The dipole moment μ_y of γ-butyrolactone from energy bounds alone

γ-Butyrolactone, C₄H₆O₂, has the SMILES O=C1CCCO1, whose order numbers its heavy atoms. The conformer taken has these (x, y, z) in Å: O1 (0.06, −0.07, 2.64), C2 (0, 0.06, 1.45), C3 (−0.12, −1.03, 0.38), C4 (0.28, −0.31, −0.91), C5 (−0.11, 1.14, −0.59), O6 (0.03, 1.28, 0.83), H on C3 (0.49, −1.89, 0.64), H on C3 (−1.17, −1.36, 0.36), H on C4 (−0.22, −0.69, −1.81), H on C4 (1.36, −0.38, −1.06), H on C5 (0.54, 1.89, −1.06), H on C5 (−1.15, 1.36, −0.86). Ĥ is the Coulomb Hamiltonian of 34 electrons (12 more are frozen) in 18 orbitals: 7a² 8a² 9a² 10a² 11a² 12a² 13a² 14a² 15a² 16a² 17a² 18a² 19a² 20a² 21a² 22a² 23a² of Hartree–Fock (RHF) in cc-pVDZ, and the lowest of the 13 virtual combinations closest to the STO-3G space. Its rounded integrals define a finite-basis problem, not the continuum one. Energies are in mEh, with totals counted from E(RHF) = −304.725 Eh. The Fock levels are 7a −1456 (47% on O6), 8a −1366 (48% on O1), 9a −1092 (30% on C4), 10a −989 (27% on C5), 11a −854 (29% on H), 12a −775 (29% on O6), 13a −708 (23% on H), 14a −692 (29% on O1), 15a −645 (35% on O1), 16a −608 (36% on H), 17a −592 (23% on O1), 18a −577 (27% on O1), 19a −538 (37% on O6), 20a −514 (30% on C4), 21a −498 (40% on H), 22a −449 (43% on O6), 23a −431 (62% on O1) and 24a 261 (59% on C2). Percentages are uncertified weights of orbitals on atoms (all H together) and, below, of vectors in excitations i → a of the RHF determinant (only the largest are listed).

ψ is the lowest of 171 ¹A states (in C₁), and A is the dipole moment μ_y, Σqy over all charges q, about the centre of nuclear charge (in D). Operators are projected on these states. Enclose ⟨A⟩ in ψ from the concavity of the lowest energy of Ĥ + λA, using a sharp floor under the second level and these trial states, found anew at each λ in fixed orbitals: Ritz vectors in the Hartree–Fock determinant's Krylov spaces. Bounds are rounded outwards. Widths are taken from the printed bounds; other table entries, intermediate steps and diagnostics use unrounded values.

As exceptions, the worked example's bounds on ⟨A⟩, its δ, each λ* and ratios quoted in the text come from the printed numbers. The Ritz bound U is rounded up, and Temple's L down.

Shell by shell, RHF gives −0.543 (frozen electrons) − 2×2.645 (7a) − 2×0.596 (8a) + 2×2.321 (9a) − 2×1.080 (10a) + 2×0.678 (11a) − 2×0.073 (12a) − 2×0.734 (13a) − 2×1.119 (14a) − 2×0.779 (15a) + 2×1.703 (16a) + 2×0.290 (17a) + 2×1.700 (18a) + 2×0.456 (19a) − 2×1.045 (20a) + 2×2.190 (21a) − 2×2.565 (22a) + 2×0.987 (23a) ≈ −1.16. A's spectrum lies between A₋ = −17.1 and A₊ = 14.8. With ψ as a trial state, the lowest ¹A level of Ĥ + λ(A + 1.2) obeys E₀(λ) ≤ E₀(0) + λ(⟨A⟩ + 1.2). So ⟨A⟩ is enclosed by a Ritz bound U ≥ E₀(0) and Temple's L = E − σ²/(β − E) ≤ E₀(±λ), where E and σ are a trial state's mean energy and spread. β is the second level (at λ = 0, 84% 23a → 24a) rounded down, and is proved by an untimed Cholesky factorization after lifting the lowest state. λ is in mEh per D.

Krylov 4 (4 functions) has U = −22.88. At λ = 10, L = −23.601 − 20.963²/(241 + 23.601) ≈ −25.27, so ⟨A⟩ ≥ −1.2 + (−25.27 + 22.88)/10 ≈ −1.44. At λ = −10, L = −24.292 − 17.193²/(243 + 24.292) ≈ −25.40, so ⟨A⟩ ≤ −1.2 + (−22.88 + 25.40)/10 ≈ −0.94.
λ | E | σ | β | L | ⟨A⟩
−50 | −61.30 | 53.7 | 185 | −73.00 | ≤ −0.19
−20 | −28.14 | 20.9 | 240 | −29.77 | ≤ −0.85
−10 | −24.29 | 17.2 | 243 | −25.40 | ≤ −0.94
−5 | −23.31 | 16.9 | 243 | −24.38 | ≤ −0.90
−2 | −22.99 | 17.2 | 243 | −24.10 | ≤ −0.59
0 | −22.88 | 17.6 | 243 | −24.05 | –
2 | −22.86 | 18.1 | 243 | −24.10 | ≥ −1.81
5 | −22.98 | 19.1 | 242 | −24.36 | ≥ −1.50
10 | −23.60 | 21.0 | 241 | −25.27 | ≥ −1.44
20 | −26.34 | 25.4 | 236 | −28.79 | ≥ −1.50
50 | −47.11 | 51.2 | 204 | −57.57 | ≥ −1.90

Summed over excited states, the uncertified curvature −E₀″(0) is χ = 2×1.44²/451 (87% 22a → 24a) + 2×1.46²/529 (68% 21a → 24a) + 2×1.05²/666 (84% 16a → 24a) + … ≈ 0.0218. If the uncertainty δ = U − L(0) = 1.17 and χ stayed constant, ±λ would give a width of 2δ/λ + χλ, which is least, 0.45, at λ* = √(2.34/0.0218) ≈ 10. Of the actual 0.50, rounding aside, about 45% comes from curvature, 44% from the errors of L and the rest from the error of U. Upper bounds E cannot replace L: doing so at λ = ±0.5 would claim [−1.1739, −1.1633], and miss the true −1.1773.

For each trial space, trying round λ in a range set by λ*, the excitation gap and A's spread, and with the width in units of 0.0160, the distance from RHF's −1.1613 to the uncertified true −1.1773:
trial | dimension | ms each | δ | λ* | best λ tried | lower | upper | width
RHF | 1 | <0.1 | 110 | 100 | ±50 | −5.3 | 3.3 | 540
Krylov 2 | 2 | 0.5 | 20 | 43 | ±20 | −2.7 | 0.3 | 190
Krylov 4 | 4 | 0.9 | 1.2 | 10 | ±10 | −1.44 | −0.94 | 31
Krylov 6 | 6 | 1 | 0.028 | 1.6 | ±2 | −1.214 | −1.142 | 4.5
Krylov 8 | 8 | 2 | 0.0017 | 0.39 | ±0.5 | −1.187 | −1.168 | 1.2

From Krylov 4 to Krylov 8, δ shrinks 710-fold and the width 26-fold. The RHF value, −1.1613, is first excluded by Krylov 8, and that proves that correlation in this space lowers ⟨A⟩ by 0.006 to 0.026 D. ⟨A⟩ is negative, as Krylov 4 is the first to prove. Of the uncertified shift, −0.0160, changes of occupation (chiefly 17a −0.008, 18a −0.004, 21a −0.009, 22a −0.019 and 24a +0.045) supply 0.0555. The other −0.0715 is off-diagonal, A_pq times the density matrix, with its largest terms from 22a–24a (2×1.06×(−0.0332) ≈ −0.070), 17a–22a (2×2.03×(−0.0115) ≈ −0.047) and 17a–21a (2×2.17×0.00848 ≈ 0.037).

Varying O1–C2 (moving its two sides rigidly), with new orbitals but λ kept near its best value above, Krylov 8 gives:
O1–C2 | RHF value | β − U | δ | λ | lower | upper
1.00 Å | −1.339 | 376 | 0.00015 | ±0.2 | −1.3349 | −1.3299
1.20 Å | −1.161 | 266 | 0.0017 | ±0.5 | −1.187 | −1.168
1.40 Å | −1.002 | 197 | 0.0095 | ±1 | −1.069 | −1.020
1.60 Å | −0.876 | 191 | 0.016 | ±1 | −0.880 | −0.807
1.90 Å | −0.839 | 204 | 0.0022 | ±0.2 | −0.662 | −0.630

So ⟨A⟩ rises at each step from 1.00 Å to 1.90 Å.